Six quantum particles joined as a network of 8 bonds: bounds from springs

Six distinguishable particles of mass 1 move in the one-dimensional continuum at zero total momentum. They are bonded along 12, 15, 23, 24, 25, 26, 34, 45, and H = Σpᵢ²/2mᵢ + Σ_bonds v(r), with ħ = 1. Bound the ground-state energy E for v = ln r and v = r.

Bounds are rounded outwards (lower ones down, upper ones up), and the constants in their formulas in the safe direction. Percentages come from the printed numbers.

If the kinetic energy is at least Σap², with each p conjugate to its bond, then E is at least the sum of the lowest levels e(a) of ap² + v. The naive split divides each particle's 1/2m equally among its bonds. Any springs kr²/2 on the bonds give a split that wastes nothing: if their ground state has ⟨r²⟩ = (1/2)D on a bond, then a = kD²/2 and p = Σₗ⟨rₗ·r⟩pₗ/⟨r²⟩ (optimized Hall–Post). In the tables D, a and e are rounded down in turn, and sums count each bond of a row. For k = 1 the normal modes' z = ω² solve (z − 1)(z − 3)(z − 6)(z² − 6z + 7) = 0, and are 1, 1.59, 3, 4.41, 6, so Σω = ΣD ≈ 8.542.
bonds | naive a | D | a
12, 23 | 1/4 + 1/10 = 7/20 | 1.05799 | 0.55967
15, 34 | 1/4 + 1/6 = 5/12 | 1.09990 | 0.60489
24, 25 | 1/10 + 1/6 = 4/15 | 0.94551 | 0.44699
26 | 1/10 + 1/2 = 3/5 | 1.28989 | 0.83190
45 | 1/6 + 1/6 = 1/3 | 1.04510 | 0.54611

For v = ln r, scaling gives e(a) ≥ −0.529838 + (ln a)/2. The best springs obey k ∝ 1/D, solved by iteration (0.04 s) and rounded.
bond | naive e | e at k = 1 | tuned k | D | a | e
12 (×2) | −1.0548 | −0.8201 | 0.86 | 1.13802 | 0.55688 | −0.8226
15 (×2) | −0.9676 | −0.7812 | 0.83 | 1.18644 | 0.58417 | −0.7987
24 (×2) | −1.1908 | −0.9325 | 1 | 0.98048 | 0.48067 | −0.8962
26 | −0.7853 | −0.6219 | 0.6 | 1.63753 | 0.80445 | −0.6387
45 | −1.0792 | −0.8324 | 0.9 | 1.09117 | 0.53579 | −0.8419
Summing over bonds gives E ≥ −8.2909 (naive), −6.5219 (k = 1) and −6.5156 (tuned k). Parabolas α + 4.15 kr²/2 that touch v lie above it, so envelope theory gives Σα + (1/2)Σω ≤ −9.0471 + 3.9263 × √4.15, and E ≤ −1.0486. A Gaussian with variances sD has ⟨H⟩ ≤ 0.98156/s + 4 ln s − 4.5106, so E ≤ −6.1302 at s = 0.245. Write it as exp(−ρ²/4s). Any function of this hyperradius ρ sees at most −0.78525∇² + 8 ln ρ − 10.095 in 5 dimensions, the operator that reproduces those terms, so E ≤ −6.2506. A sum of 50 Gaussians reaches −6.3748 (12 s).
Thus −6.5156 ≤ E ≤ −6.3748. Relative to ⟨T⟩ = 4, the three splits fall short by 48%, 3.7% and 3.5%, and the envelope misses by 133%. Tuning the springs closes 4% of the gap left at k = 1.

For v = r, scaling gives e(a) ≥ 1.01879 a^(1/3). The best springs obey k ∝ 1/√D, solved by iteration (0.04 s) and rounded.
bond | naive e | e at k = 1 | tuned k | D | a | e
12 (×2) | 0.7179 | 0.83957 | 0.94 | 1.09086 | 0.55928 | 0.83938
15 (×2) | 0.7609 | 0.86160 | 0.92 | 1.13737 | 0.59506 | 0.85691
24 (×2) | 0.6557 | 0.77896 | 1 | 0.96091 | 0.46167 | 0.78739
26 | 0.8592 | 0.95816 | 0.83 | 1.40748 | 0.82211 | 0.95439
45 | 0.7063 | 0.83274 | 0.95 | 1.06681 | 0.54058 | 0.82992
Summing over bonds gives E ≥ 5.8345 (naive), 6.75116 (k = 1) and 6.75167 (tuned k). Parabolas α + 1.63 kr²/2 that touch v lie above it, so envelope theory gives Σα + (1/2)Σω ≤ 2.6255 + 4.1236 × √1.63, and E ≤ 7.8902. A Gaussian with variances sD has ⟨H⟩ ≤ 1.0309/s + 6.7036 √s, so E ≤ 6.7876 at s = 0.456. Functions of its hyperradius see at most −0.82472∇² + 3.1507 ρ in 5 dimensions, so E ≤ 6.7745. A sum of 50 Gaussians reaches 6.7641 (13 s).
Thus 6.75167 ≤ E ≤ 6.7641. Relative to the best upper bound, the three splits fall short by 14%, 0.19% and 0.18%, and the envelope misses by 17%. Tuning the springs closes 4% of the gap left at k = 1.